Limits on short-range order in an alloy on the square bilayer

The infinite square bilayer consists of the integer points (x, y, z) with z = 0 or 1, with metric R² = x² + y² + z². A fraction θ of the sites hold solute atoms (n = 1), and the rest host atoms (n = 0). Each symmetry class of pairs has a mean P = ⟨nᵢnⱼ⟩ and a Warren–Cowley parameter α = (P − θ²)/(θ − θ²).

class | R² | example | pairs per site
1 | 1 | (0,0,0) to (1,0,0), Δz = 0 | 2
1′ | 1 | (0,0,0) to (0,0,1), Δz = ±1 | 1/2
2 | 2 | (0,0,0) to (1,0,1), Δz = ±1 | 2
2′ | 2 | (0,0,0) to (1,1,0), Δz = 0 | 2

Bound α₂′ from both sides, over all arrangements with (θ, α₁, α₁′, α₂) = (1/2, −0.6, −0.75, 0.8), (1/2, 0.15, 0.05, −0.15), (1/5, 0.15, −0.2, −0.1), (1/2, −0.9, 0.25, −0.25) or (2/5, −0.3, 0.2, −0.4).

An inequality that holds in every state of a small cluster can be averaged over all the cluster's symmetry images. That makes it a linear constraint on the moments (θ, P₁, P₁′, P₂, P₂′) in any configuration, periodic or not. Below, a, b, c, … are the values on a cluster's sites, in order, and brackets give the classes of their pairs. Coexisting domains of periodic structures attain any weighted mean of their moments.

For (1/2, −0.6, −0.75, 0.8), P = (1 + α)/4.
Trivially P₁ ≥ 0, so α₁ ≥ −1. Let I be solute atoms only where x + y + z ≡ 0 mod 2 (4-site cell), with moments (1/2, 0, 0, 1/2, 1/2). Pure I attains it.
On the pair a (0,0,0), b (1,0,0) [in class 1], L₁ = ⟨b(1−a)⟩ = θ − P₁ ≥ 0.
P₁ = θ − L₁ ≤ 1/2, so α₁ ≤ 1. Let II be the pure host, with moments (0, 0, 0, 0, 0). Let III be the pure solute, with moments (1, 1, 1, 1, 1). The mixture (1/2) II + (1/2) III attains it.

Now fix α₁ = −0.6, so that P₁ = 1/10.
Trivially P₁′ ≥ 0, so α₁′ ≥ −1. Let IV be solute atoms only where y + z ≡ 0 mod 2 (4-site cell), with moments (1/2, 1/4, 0, 1/4, 0). The mixture (3/5) I + (2/5) IV attains it.
On (0,0,0), (0,0,1) [in class 1′], L₂ = ⟨b(1−a)⟩ = θ − P₁′ ≥ 0.
P₁′ = θ − L₂ ≤ 1/2, so α₁′ ≤ 1. Let V be solute atoms only where x + y ≡ 0 mod 2 (4-site cell), with moments (1/2, 0, 1/2, 0, 1/2). The mixture (1/10) II + (4/5) V + (1/10) III attains it.

Now fix α₁′ = −0.75, so that P₁ = 1/10 and P₁′ = 1/16.
On the right triangle a (0,0,0), b (1,0,0), c (0,0,1) [ab in class 1; ac in 1′; bc in 2], the integer N = a+b+c has ⟨N⟩ = 3θ and ⟨N²⟩ = 3θ + 2P₁ + 2P₁′ + 2P₂, so (N−1)(N−2) ≥ 0 gives L₃ = 1 − 3θ + P₁ + P₁′ + P₂ ≥ 0.
P₂ = 3θ + L₃ − 1 − P₁ − P₁′ ≥ 27/80, so α₂ ≥ 7/20. Let VI be solute atoms only where z ≡ 1 mod 2 (2-site cell), with moments (1/2, 1/2, 0, 0, 1/2). The mixture (27/40) I + (1/8) V + (1/5) VI attains it.
On the sites of L₃, (a−b+c)(a−b+c−1) ≥ 0 gives L₄ = θ − P₁ + P₁′ − P₂ ≥ 0.
P₂ = θ − P₁ + P₁′ − L₄ ≤ 37/80, so α₂ ≤ 17/20. The mixture (1/16) II + (4/5) I + (3/40) VI + (1/16) III attains it.

Now fix α₂ = 0.8, so that P₁ = 1/10, P₁′ = 1/16 and P₂ = 9/20.
On (1,0,0), (0,1,0), (0,0,1) [ac, bc in 2; ab in 2′], (a+b−c)(a+b−c−1) ≥ 0 gives L₅ = θ − 2P₂ + P₂′ ≥ 0.
P₂′ = 2P₂ + L₅ − θ ≥ 2/5, so α₂′ ≥ 3/5. Let VII be solute atoms only where y ≡ 0 mod 2 (4-site cell), with moments (1/2, 1/4, 1/2, 1/4, 0). The mixture (1/20) II + (7/10) I + (7/40) IV + (1/40) VII + (1/20) III attains it.
On (0,0,0), (1,1,0) [in class 2′], L₆ = ⟨a(1−b)⟩ = θ − P₂′ ≥ 0.
P₂′ = θ − L₆ ≤ 1/2, so α₂′ ≤ 1. The mixture (9/160) II + (63/80) I + (1/80) V + (7/80) VI + (9/160) III attains it. These bounds on α₂′ span 20% of a lone pair's range, −1 to 1. They rule out α₂′ = 0.

For (1/2, 0.15, 0.05, −0.15), P = (1 + α)/4, so P₁ = 23/80, P₁′ = 21/80 and P₂ = 17/80.
On (0,0,0), (1,0,0), (0,1,0) [ab, ac in 1; bc in 2′], (b+c−a)(b+c−a−1) ≥ 0 gives L₇ = θ − 2P₁ + P₂′ ≥ 0.
P₂′ = 2P₁ + L₇ − θ ≥ 3/40, so α₂′ ≥ −7/10. The mixture (13/40) IV + (21/40) VII + (3/20) VI attains it.
P₂′ = θ − L₆ ≤ 1/2, so α₂′ ≤ 1. The mixture (21/160) II + (13/80) I + (21/80) V + (5/16) VI + (21/160) III attains it. These bounds on α₂′ span 85% of a lone pair's range, −1 to 1.

For (1/5, 0.15, −0.2, −0.1), P = (1 + 4α)/25, so P₁ = 8/125, P₁′ = 1/125 and P₂ = 3/125.
Trivially P₂′ ≥ 0, so α₂′ ≥ −1/4. Let VIII be solute atoms only at (0,0,0), (1,1,1), with periods (2,0,0), (0,2,0) (8-site cell), with moments (1/4, 0, 0, 0, 0). Let IX be solute atoms only at (0,0,0), with periods (1,0,0), (0,2,0) (4-site cell), with moments (1/4, 1/8, 0, 0, 0). The mixture (37/125) II + (36/125) VIII + (8/25) IX + (2/25) IV + (2/125) VII attains it.
P₂′ = θ − L₆ ≤ 1/5, so α₂′ ≤ 1. Let X be solute atoms only at (0,0,1), with periods (1,1,0), (1,−1,0) (4-site cell), with moments (1/4, 0, 0, 0, 1/4). The mixture (49/125) II + (52/125) X + (6/125) I + (2/125) V + (16/125) VI attains it. These bounds on α₂′ span 100% of a lone pair's range, −1/4 to 1.

For (1/2, −0.9, 0.25, −0.25), P = (1 + α)/4, so P₁ = 1/40, P₁′ = 5/16 and P₂ = 3/16.
On the sites of L₇, (a+b+c−1)(a+b+c−2) ≥ 0 gives L₈ = 1 − 3θ + 2P₁ + P₂′ ≥ 0.
P₂′ = 3θ + L₈ − 1 − 2P₁ ≥ 9/20, so α₂′ ≥ 4/5. The mixture (13/40) I + (23/40) V + (1/20) IV + (1/20) VII attains it.
P₂′ = θ − L₆ ≤ 1/2, so α₂′ ≤ 1. The mixture (1/80) II + (7/20) I + (3/5) V + (1/40) VI + (1/80) III attains it. These bounds on α₂′ span 10% of a lone pair's range, −1 to 1. They rule out α₂′ = 0.

For (2/5, −0.3, 0.2, −0.4), P = (4 + 6α)/25, so P₁ = 11/125, P₁′ = 26/125 and P₂ = 8/125.
On the regular tetrahedron a (0,0,0), b (1,1,0), c (1,0,1), d (0,1,1) [ac, ad, bc, bd in 2; ab, cd in 2′], N = a+b+c+d has ⟨N⟩ = 4θ and ⟨N²⟩ = 4θ + 8P₂ + 4P₂′, so (N−1)(N−2) ≥ 0 gives L₉ = 1 − 4θ + 4P₂ + 2P₂′ ≥ 0.
P₂′ = (4θ + L₉ − 1 − 4P₂)/2 ≥ 43/250, so α₂′ ≥ 1/20. The mixture (2/5) VIII + (37/125) V + (17/125) IV + (3/25) VII + (6/125) VI attains it.
P₂′ = θ − L₆ ≤ 2/5, so α₂′ ≤ 1. The mixture (3/25) II + (4/25) X + (16/125) I + (52/125) V + (22/125) VI attains it. These bounds on α₂′ span 57% of a lone pair's range, −2/3 to 1. They rule out α₂′ = 0.

The searches whose results were kept took under 0.01 s, with candidate clusters and inequalities already listed.